A two-dimensional exciton near a dielectric interface

At the distance d = 0.25 begins a medium with 9 times the permittivity, so v = 1/r − 0.8/√(r² + 0.25). In excitonic units the relative motion in the continuum plane has H = −½∇² + V, with V = −v. Enclose E, the lowest level with angular momentum m = 1.

Bounds are rounded outwards (lower ones down, upper ones up), and coefficients so as to raise the parabola. Gaps and percentages come from the printed numbers.

On radial functions, with measure r dr, H = −½(d²/dr² + (1/r)d/dr) + 0.5/r² + V. Near 0, v ≈ 1/r − 1.6, and far out v ≈ 0.2/r + 0.1/r³. Since V ≥ −1/r, the Coulomb level with no nodes, n = 3/2, gives E ≥ −1²/(2·1.5²) = −2/9. V is concave in r², so it lies below the parabola −0.01503 + 0.00001255r² that touches at r = 20. Its frequency is ω = √0.0000251, so E ≤ −0.01503 + 2ω ≤ −0.00501.

The positive function ψ = r (r + 0.21)^(−0.1827) exp(−0.13r) has
  Hψ/ψ = V − 0.00845 + 1.5/r − 1.328751/(r + 0.21) − 0.108039645/(r + 0.21)².
Interval arithmetic shows that this exceeds −0.00977 everywhere, so by Barta's theorem E does too.
Some values, each from the unrounded v:
r | r·v | V | parabola | Hψ/ψ
0.4 | 0.500 | −1.25 | −0.0150 | 0.0223
1 | 0.284 | −0.284 | −0.0150 | 0.0352
4 | 0.206 | −0.0515 | −0.0148 | −0.00671
7 | 0.202 | −0.0289 | −0.0144 | −0.00940
10 | 0.201 | −0.0201 | −0.0138 | −0.00973
20 | 0.200 | −0.0100 | −0.0100 | −0.00947
40 | 0.200 | −0.00500 | 0.00505 | −0.00906
70 | 0.200 | −0.00286 | 0.0465 | −0.00883

Temple's E ≥ ⟨H⟩ − variance/(ρ − ⟨H⟩) needs a floor ρ under all but one level of m = 1. Counting nodes in a staircase below V gives ρ = −0.00336. The trial φ = r (1 − (1757/3000)r)exp(−0.081r) has Hφ = r (695683/1500000 + 0.0019212795r)exp(−0.081r) + (V + 1/r)φ, so ⟨H⟩ ≈ 0.001280 − 0.006304 = −0.005024, the first term being kinetic, with variance 8.51e-6. Subtracting 8.51e-6/0.00166 gives E ≥ −0.0102.

Lehmann's and Ritz's bounds from r (1 + (α − 2/3)r)exp(−αr), with a geometric sequence of α chosen afresh in each row. The moments (uncertified) are Ritz's, and the variance is that of the mixture with the highest Temple bound. Gaps are relative to the binding at the best upper bound.
functions | first α | ratio | ⟨r⟩ | ⟨v⟩ | variance | lower | upper | gap/binding | seconds, given the α
1 | 0.081 | – | 37.7 | 0.00630 | 8.5e-6 | −0.0102 | −0.0050 | 0.57 | 0.008
2 | 0.076 | 2 | 20.3 | 0.0116 | 5.8e-6 | −0.0097 | −0.0070 | 0.29 | 0.01
3 | 0.076 | 3 | 15.6 | 0.0169 | 6.5e-6 | −0.0098 | −0.0084 | 0.15 | 0.01
5 | 0.08 | 2 | 14.4 | 0.0189 | 8.2e-6 | −0.00948 | −0.00916 | 0.035 | 0.02
8 | 0.1 | 1.5 | 14.4 | 0.0190 | 9.2e-7 | −0.009222 | −0.009194 | 0.0030 | 0.03
12 | 0.09 | 1.5 | 14.4 | 0.0190 | 9.1e-9 | −0.00919519 | −0.00919439 | 8.7e-5 | 0.04
17 | 0.1 | 1.3 | 14.4 | 0.0190 | 5.8e-12 | −0.00919441235 | −0.00919441137 | 1.1e-7 | 0.05

So −0.00919441235 ≤ E ≤ −0.00919441137. Half of the variance comes from r < 8.2 with one function, and from r < 0.41 with 17. Relative to the binding energy, the earlier lower bounds fall short of the best upper one by 2320% (Coulomb) and 6.3% (Barta).

Some low levels:
m, level | parabola | lower | upper
0, 1 | −0.0208 | −0.8564360 | −0.8564341
1, 1 | −0.00501 | −0.0091945 | −0.0091944
0, 2 | −0.00221 | −0.0163146 | −0.0163143
2, 1 | −0.00221 | −0.0032069 | −0.0032068
1, 2 | −0.001249 | −0.0032658 | −0.0032645
0, 3 | −0.000798 | −0.0045056 | −0.0045050
So 2p lies at least 0.00711 above 2s, with which 1/r makes it degenerate. The first two s levels' upper bounds give binding energies in the ratio 52, against 9 for 1/r.